Two-electron density-matrix bounds for the pentalene radical cation (C₈H₆⁺), (7e, 8o)

The model geometry is planar D2h, with these bond lengths in Å: C1–C2, C1–C8, C4–C5, C5–C6 1.41; C2–C3, C3–C4, C6–C7, C7–C8 1.40; C3–C7 1.49; C1–H1, C5–H4 1.08; C2–H2, C4–H3, C6–H5, C8–H6 1.08. Angles: C1–C2–C3 107°, H2–C2–C3 127°. H is the Coulomb Hamiltonian of 7 electrons in the 8 natural orbitals of a ²B₃u CASSCF/6-31G solution, with 23 inner orbitals (8 ag, 4 b₃g, 6 b₁u, 5 b₂u) kept full. This finite model is defined by its integrals in double precision, and its lower bounds say nothing about the continuum.

Orbitals (D2h labels; main atomic weights):
1 (b₃u): π(C–C); C2/C4/C6/C8 2p 42%, C3/C7 2p 41%
2 (b₂g): π(C–C); C2/C4/C6/C8 2p 52%, C1/C5 2p 48%
3 (b₁g): π(C–C); C2/C4/C6/C8 2p 64%, C3/C7 2p 36%
4 (b₃u): π(C3–C7); C1/C5 2p 55%, C3/C7 2p 41%
5 (au): nonbonding π; C2/C4/C6/C8 2p 100%
6 (b₂g): π*(C–C); C1/C5 2p 52%, C2/C4/C6/C8 2p 47%
7 (b₃u): π*(C–C); C2/C4/C6/C8 2p 56%, C1/C5 2p 27%
8 (b₁g): π*(C–C); C3/C7 2p 63%, C2/C4/C6/C8 2p 36%

The determinant Φ with occupations |22210000⟩ and unpaired spins up lies at −305.9863 hartree. E is H's lowest doublet eigenvalue, in millihartree (mEh) from there, and −E will be called the correlation energy. How closely does each positivity condition bound E, and what does it forbid?

Energy bounds are rounded outwards (lower ones down, upper ones up). The gaps and percentages that follow come from the printed numbers, and are rounded down where marked ≥.

⟨H⟩ is linear in the one- and two-electron density matrices (the moments), so its minimum under conditions that every state obeys is a lower bound, here certified in interval arithmetic. The minimizing moments are called the optimum. With annihilators a, occupations n = a†a and their total N, ⟨B†B⟩ ≥ 0 for any linear combination B of monomials aa (D), a†a† (Q) or a†a (G). For aaa (T1) or a†aa (T2), the three-electron terms cancel in ⟨B†B + BB†⟩ ≥ 0. With S_z = S = 1/2, the sum rules are ⟨X(N↑ − 4)⟩ = ⟨X(N↓ − 3)⟩ = ⟨XS₊⟩ = 0 for X = 1 or a†a. They fix 6 ↑↑, 12 ↑↓ and 3 ↓↓ electron pairs, and 6, 20 and 10 hole pairs. The 804 distinct moments fill blocks of these sizes.
operators | Ag | B₁g | B₂g | B₃g | Au | B₁u | B₂u | B₃u
D, Q, ΔS_z = 0 | 18 | 0 | 0 | 14 | 0 | 16 | 16 | 0
D, Q, ΔS_z = ±1 | 5 | 0 | 0 | 7 | 0 | 8 | 8 | 0
G, ΔS_z = 0 | 36 | 0 | 0 | 28 | 0 | 32 | 32 | 0
G, ΔS_z = ±1 | 18 | 0 | 0 | 14 | 0 | 16 | 16 | 0
T1, ΔS_z = ±1/2 | 0 | 56 | 56 | 0 | 58 | 0 | 0 | 54
T1, ΔS_z = ±3/2 | 0 | 14 | 14 | 0 | 17 | 0 | 0 | 11
T2, ΔS_z = ±1/2 | 0 | 184 | 184 | 0 | 182 | 0 | 0 | 186
T2, ΔS_z = ±3/2 | 0 | 56 | 56 | 0 | 58 | 0 | 0 | 54

H couples Φ by V = 79 mEh to a function with occupations |22012000⟩ that lies Δ = 315 above it, so those two alone reach about Δ/2 − √(V² + Δ²/4) = −19. Full CI (594 ²B₃u functions) gives a state Ψ with the leading weights |22210000⟩ 0.820, |22012000⟩ 0.040, |21210100⟩ 0.023, |21111010⟩ 0.016, |21121000⟩ 0.012, |12111100⟩ 0.010 and occupations 1.948, 1.892, 1.836, 1.009, 0.160, 0.067, 0.050, 0.039. Another doublet lies only about 50 mEh higher, so an optimum may resemble a mixture of states more than Ψ. Ψ proves E ≤ −112.02 and is numerically exact, so a lower bound's gap to that is its own slack. Among cheaper upper bounds, CISD (72 functions) gives −100.5, CISDT (249 functions) gives −107.7 and CISDTQ (464 functions) gives −111.79, with excitations counted by orbital occupations.

In the ladder, Pauli caps each spin orbital at one electron. An eigenvalue is the least value of a condition's mean square over B with coefficients of norm 1, and the last column has those below −10⁻⁵ of the next two conditions, at each optimum.
conditions | E ≥ | gap | gap over −E | seconds | eigenvalues
D | −1868 | 1755.98 | 1568% | 0.2 | Q −2.4, G −8.6
D+Pauli | −1486 | 1373.98 | 1227% | 0.2 | Q −1.0, G −4.6
DQ | −593 | 480.98 | 429% | 0.2 | G −2.2, T1 −0.49
DG | −150.7 | 38.68 | 35% | 0.3 | Q −0.063, T1 −0.071
DQG | −145.6 | 33.58 | 30% | 0.3 | T1 −0.031, T2 −0.046
DQG+T1 | −126.34 | 14.32 | 13% | 0.7 | T2 −0.0092
DQG+T2 | −115.39 | 3.37 | 3.0% | 5.1 | T1 −0.0016
DQG+T1+T2 | −114.97 | 2.95 | 2.6% | 6.4 | –

D alone lets orbital 2 [π(C–C)] hold 3.39 electrons, and Pauli closes 22% of the D gap.

The D+Pauli optimum violates Q, for example on orbitals 1 [π(C–C)] and 5 [nonbonding π]. For B = a†₁↑a†₅↑, B†B = (1−n₁↑)(1−n₅↑) = 1 − n₁↑ − n₅↑ + n₁↑n₅↑ has the mean 0.013 in Ψ, but −0.895 in that optimum. In all, Q closes 65% of the D+Pauli gap. Imposing this inequality alone gives E ≥ −1442, or 4.9% of the gain from Q. All of Q on these 2 orbitals gives E ≥ −1392, or 11% of that gain.

The DQ optimum violates G, for example on orbitals 3 [π(C–C)] and 5 [nonbonding π]. For B = a†₅↓a₃↓, B†B = n₃↓(1−n₅↓) = n₃↓ − n₃↓n₅↓ has the mean 0.894 in Ψ, but −0.311 in that optimum. In all, G closes 93% of the DQ gap. Imposing this inequality alone gains next to nothing. All of G on these 2 orbitals gains next to nothing.

The DG optimum violates Q, for example on orbitals 2, 3 [π(C–C)], 4 [π(C3–C7)] and 5 [nonbonding π]. Take B₁ = a†₅↑a†₅↓, B₂ = a†₄↑a†₄↓, B₃ = a†₃↑a†₃↓ and B₄ = a†₂↑a†₂↓.
rounded mean of | Ψ | DG
B₁†B₁ = (1−n₅↑)(1−n₅↓) = 1 − n₅↑ − n₅↓ + n₅↑n₅↓ | 0.895 | 0.765
B₂†B₂ = (1−n₄↑)(1−n₄↓) = 1 − n₄↑ − n₄↓ + n₄↑n₄↓ | 0.013 | 0.114
B₃†B₃ = (1−n₃↑)(1−n₃↓) = 1 − n₃↑ − n₃↓ + n₃↑n₃↓ | 0.051 | 0.069
B₄†B₄ = (1−n₂↑)(1−n₂↓) = 1 − n₂↑ − n₂↓ + n₂↑n₂↓ | 0.018 | 0.044
B₁†B₂ = a₅↓a₅↑a†₄↑a†₄↓ = a†₄↑a†₄↓a₅↓a₅↑ | −0.003 | 0.009
B₁†B₃ = a₅↓a₅↑a†₃↑a†₃↓ = a†₃↑a†₃↓a₅↓a₅↑ | −0.195 | −0.220
B₁†B₄ = a₅↓a₅↑a†₂↑a†₂↓ = a†₂↑a†₂↓a₅↓a₅↑ | −0.085 | −0.129
B₂†B₃ = a₄↓a₄↑a†₃↑a†₃↓ = a†₃↑a†₃↓a₄↓a₄↑ | −0.002 | −0.042
B₂†B₄ = a₄↓a₄↑a†₂↑a†₂↓ = a†₂↑a†₂↓a₄↓a₄↑ | −0.001 | −0.068
B₃†B₄ = a₃↓a₃↑a†₂↑a†₂↓ = a†₂↑a†₂↓a₃↓a₃↑ | 0.019 | 0.013
For B = B₁ + B₂ + 2B₃ + 2B₄, the last column gives ⟨B†B⟩ = 0.765 + 0.114 + 4×0.069 + 4×0.044 + 2×0.009 − 4×0.220 − 4×0.129 − 4×0.042 − 4×0.068 + 8×0.013 = −0.383, against 0.198 in Ψ. In all, Q closes 13% of the DG gap. Imposing this 4×4 block alone gives E ≥ −150.0, or 14% of the gain from Q. All of Q on these 4 orbitals gives E ≥ −149.9, or 16% of that gain.

The DQG optimum violates T1, for example on orbitals 1, 3 [π(C–C)] and 8 [π*(C–C)]. For B = a₈↑a₃↓a₁↓ (braces are anticommutators), {B†, B} = n₁↓n₃↓n₈↑ + (1−n₁↓)(1−n₃↓)(1−n₈↑) = 1 − n₁↓ − n₃↓ − n₈↑ + n₁↓n₃↓ + n₁↓n₈↑ + n₃↓n₈↑ has the mean 0.007 in Ψ, but −0.009 in that optimum. In all, T1 closes 57% of the DQG gap. Imposing this inequality alone gains next to nothing. All of T1 on these 3 orbitals gains next to nothing.

The DQG optimum violates T2, for example on orbitals 2, 3 [π(C–C)], 4 [π(C3–C7)], 5 [nonbonding π] and 6 [π*(C–C)]. Take B₁ = a†₃↓a₆↑a₂↑ and B₂ = a†₄↓a₆↑a₅↑.
rounded mean of | Ψ | DQG
{B₁†, B₁} = n₂↑(1−n₃↓)n₆↑ + (1−n₂↑)n₃↓(1−n₆↑) = n₃↓ − n₂↑n₃↓ + n₂↑n₆↑ − n₃↓n₆↑ | 0.020 | 0.001
{B₂†, B₂} = (1−n₄↓)n₅↑n₆↑ + n₄↓(1−n₅↑)(1−n₆↑) | 0.028 | −0.003
{B₁†, B₂} = [n₆↑ + (1−n₆↑)]a†₂↑a†₄↓a₅↑a₃↓ = a†₂↑a†₄↓a₅↑a₃↓ | −0.010 | −0.013
The last column's −0.003 for B₂ is already impossible, and the cross term makes it worse. For B = B₁ + B₂, ⟨B†B + BB†⟩ = 0.001 − 0.003 − 2×0.013 = −0.028, against 0.028 in Ψ. In all, T2 closes 90% of the DQG gap. Imposing this 2×2 block alone gains next to nothing. All of T2 on these 5 orbitals gives E ≥ −144.4, or 4.0% of the gain from T2.

T2 closes 79% of the DQG+T1 gap. Its eigenvalue −0.0092 at that optimum belongs to B = 0.37 a†₄↓a₅↓a₅↑ − 0.30 a†₄↑a₆↑a₂↑ + 0.27 a†₂↓a₅↓a₃↑ + 0.21 a†₂↓a₄↓a₂↑ − 0.19 a†₃↓a₅↓a₂↑ + …

The optima's moments, here and above, are uncertified. In this selection, n with no arrow counts both spins, and S is an orbital's spin.
rounded mean of | Ψ | DQG+T1+T2 | DQG+T1 | DQG | DQ
n₁ | 1.948 | 1.944 | 1.942 | 1.927 | 1.110
n₂ | 1.892 | 1.881 | 1.869 | 1.860 | 1.005
n₃ | 1.836 | 1.818 | 1.788 | 1.756 | 0.958
n₄ | 1.009 | 1.005 | 0.986 | 0.972 | 1.032
n₅ | 0.160 | 0.185 | 0.236 | 0.275 | 0.995
n₆ | 0.067 | 0.072 | 0.080 | 0.087 | 0.944
n₇ | 0.050 | 0.052 | 0.055 | 0.061 | 0.586
n₈ | 0.039 | 0.043 | 0.045 | 0.062 | 0.370
a†₅↑a†₅↓a₃↓a₃↑ | −0.195 | −0.195 | −0.193 | −0.214 | −0.243
a†₅↑a†₅↓a₂↓a₂↑ | −0.085 | −0.085 | −0.083 | −0.099 | −0.250
a†₆↑a†₆↓a₂↓a₂↑ | −0.067 | −0.068 | −0.083 | −0.093 | 0.347
S₁·S₃ | −0.013 | −0.013 | −0.014 | −0.023 | 0.242
S₄·S₆ | −0.012 | −0.012 | −0.017 | −0.023 | 0.232

So −114.97 ≤ E ≤ −112.02. CISD provably holds at least 100.5/145.6 ≥ 69.0% of the correlation energy by DQG, and 100.5/114.97 ≥ 87.4% by DQG+T1+T2.